Is there a complete gap above band 2 of a face-centred cubic lattice with space group F23?

An atom in the infinite continuum has H = −∇² + V with

V = −4 cos x cos y cos z − 4 sin x sin y sin z − 0.3 [cos(4x + 2y) + cos(4x − 2y) + cyclic].

Lengths are in units of a/2π and energies of (2πħ/a)²/2m, for a cube of side a. Reciprocal vectors G = (h, j, l) have integer entries that are all even or all odd, and |G|² = h² + j² + l². Bound Δ = min E₃(k) − max E₂(k), over the whole Brillouin zone of the primitive cell. “+ cyclic” adds the two images, under x → y → z → x, of all the terms before it in its sum.

Bounds are rounded outwards (lower ones down, upper ones up), and squared distances are rounded up. Percentages and bounds on Δ come from the printed numbers, unless marked “before rounding” or “by slope”.

Term by term V ≥ −(4×1 + 4×1 + 0.3×6) = −9.8, and subdividing the cell proves V ≥ v = −5.81. Treated as separate oscillators (uncertified), the wells give no gap above band 2, to the digits shown.

well at (in units of π) | per primitive cell | V | curvatures κ | quanta √(2κ) | lowest level
(0, 0, 0) | 1 | −5.80 | 16.0, 16.0, 16.0 | 5.66, 5.66, 5.66 | 2.69
(0.34, 0.34, 0.34) | 4 | −3.55 | 4.64, 4.64, 8.62 | 3.05, 3.05, 4.15 | 1.58
(0, 0, 1) | 1 | 2.20 | 8.00, 8.00, 8.00 | 4.00, 4.00, 4.00 | 8.20

Symmetry and time reversal leave 1/24 of the zone, a polyhedron with corners Γ = (0, 0, 0), L = (1/2, 1/2, 1/2), X = (1, 0, 0), K = (3/4, 3/4, 0), K′ = (3/4, 0, 3/4), W = (1, 1/2, 0) and W′ = (1, 0, 1/2), where |k|² ≤ 5/4. Plane waves up to a cutoff give upper bounds. On the rest H(k) ≥ d(G) = (|G| − |k|max)² − 5.81. If every d exceeds 1.9, subtracting Σ V|G⟩⟨G|V/(d − 1.9) over them (Schur) gives a lower matrix, whose levels below 1.9 are lower bounds at every k. Where a coarse search puts the edges, the two matrices give:

G² up to | waves | least d | E₂ at Γ | E₃ at K
8 | 27 | (√11 − 1.12)² − 5.81 ≈ −1.0 | ≤ 0.998, no lower bound | ≤ 1.204, no lower bound
16 | 65 | (√19 − 1.12)² − 5.81 ≈ 4.7 | [0.811, 0.865] | [0.986, 1.111]
27 | 169 | (√32 − 1.12)² − 5.81 ≈ 14.8 | [0.8484, 0.8545] | [1.0792, 1.0829]
40 | 283 | (√43 − 1.12)² − 5.81 ≈ 23.8 | [0.85157, 0.85168] | [1.08054, 1.08110]

With 283 waves, the symmetry points and corners show that Δ ≤ 1.082 − 0.851 = 0.231:

k | levels for V = 0 | lower bands, roughly | E₂ | E₃
Γ | 0, 3 (×8) | −1.10 | [0.851, 0.852] | [1.759, 1.760]
L | 3/4 (×2), 11/4 (×6) | −0.76 | [−0.048, −0.047] | [1.534, 1.536]
X | 1 (×2), 2 (×4) | −0.45 | [−0.394, −0.393] | [1.256, 1.258]
W | 5/4 (×4) | −0.44 | [−0.388, −0.387] | [1.146, 1.147]
K | 9/8 (×3) | −0.52 | [−0.305, −0.303] | [1.080, 1.082]

In between, use that H(k) − |k|² is affine in k. Cut the domain into eight cells and freeze the two lowest states of each centre. Their top Ritz value is at least E₂ and convex in k, so the corners prove E₂ ≤ 1.395:

corners (worst 6 cells) | top Ritz value there
Γ, L, K′, W′ | 1.395, 0.180, −0.180, −0.161
Γ, L, (1/2, 1/4, 0), W′ | 1.344, 0.106, 0.348, −0.009
Γ, L, K, (1/2, 1/4, 0) | 1.326, 0.117, −0.110, 0.290
Γ, X, (1/2, 1/4, 0), (1/2, 0, 1/4) | 1.302, −0.173, 0.298, 0.298
(1/2, 0, 1/4), X, (1/2, 1/4, 0), W′ | 0.295, −0.280, 0.391, −0.219
(1/2, 1/4, 0), X, W, W′ | 0.363, −0.304, −0.216, −0.105

For E₃, cut the domain afresh, and in each cell add to the lower matrix a large multiple of the projector on the centre's two lowest states. That has rank two, so the least eigenvalue μ is still at most E₃. For any point c, μ − |k − c|² is concave in k, so its least value at the corners bounds the whole cell. With rounded entries this gives E₃ ≥ 0.783:

corners (worst 6 cells) | μ there | c | squared distance to c | least difference
Γ, X, (1/2, 1/4, 0), W′ | 1.375, 1.201, 1.270, 0.911 | (0.69, 0, 0.34) | 0.592, 0.212, 0.215, 0.122 | 0.783
Γ, L, K, W | 1.334, 1.323, 0.905, 0.968 | (0.58, 0.46, 0) | 0.548, 0.258, 0.113, 0.178 | 0.786
Γ, L, K′, W′ | 1.334, 1.323, 0.905, 0.968 | (0.58, 0, 0.46) | 0.548, 0.258, 0.113, 0.178 | 0.786
(3/4, 1/8, 1/4), L, W, W′ | 1.148, 1.239, 0.909, 0.948 | (1, 0.27, 0.23) | 0.084, 0.376, 0.106, 0.146 | 0.802
(1/2, 1/4, 0), X, W, W′ | 1.286, 1.169, 0.985, 0.910 | (1, 0.21, 0.29) | 0.336, 0.129, 0.169, 0.089 | 0.816
(1/2, 0, 1/4), L, (1/2, 1/4, 0), W′ | 1.252, 1.321, 1.179, 0.926 | (0.86, 0.07, 0.36) | 0.147, 0.335, 0.292, 0.045 | 0.881

Conversely, E₂ ≥ 0.85157 at Γ and E₃ ≤ 1.06097 at about (0.672, 0, 0.664), found by the bisection below, so Δ ≤ 0.20940. The slack is the distance to that, as a share of its size. Now bisect the worst cell repeatedly, each half keeping its parent's bound if that is better. Here the corner values and distances aren't rounded. For comparison, the last column uses only that √(E + 5.81) has slope at most 1 in k, with at least as many cells.

cells | max E₂ ≤ | min E₃ ≥ | Δ ≥ | slack | time | Δ ≥, by slope
4 + 4 | 1.544 | 0.669 | −0.875 | 518% | 1.0 s | −6.444
8 + 8 | 1.395 | 0.788 | −0.607 | 390% | 2.7 s | −5.295
40 + 40 | 0.894 | 1.011 | 0.117 | 44% | 16 s | −2.471
200 + 200 | 0.8517 | 1.0585 | 0.2068 | 1.2% | 74 s | −1.024
200 + 800 | 0.85168 | 1.06043 | 0.20875 | 0.31% | 250 s | −0.425

So 0.20875 ≤ Δ ≤ 0.20940, and the gap is complete. Before rounding, the cutoff's uncertainty in the two levels behind the upper bound makes up 91% of this interval. Discarding the cells whose bounds rule them out puts the maximum within 0.0088 of Γ, up to symmetry. The symmetry points and corners alone overestimate Δ by at least 1.08 − 0.852 − 0.2094 = 0.0186.

The same proof at other depths gives:

V scaled by | max E₂ | min E₃ | Δ
0.25 | [2.702, 2.703] | [1.286, 1.292] | [−1.417, −1.410]
0.5 | [2.142, 2.145] | [1.337, 1.343] | [−0.808, −0.799]
0.75 | [1.513, 1.515] | [1.258, 1.261] | [−0.257, −0.252]
1 | [0.85157, 0.85168] | [1.06043, 1.06097] | [0.20875, 0.20940]

The gap opens between 0.75 and 1 times this depth.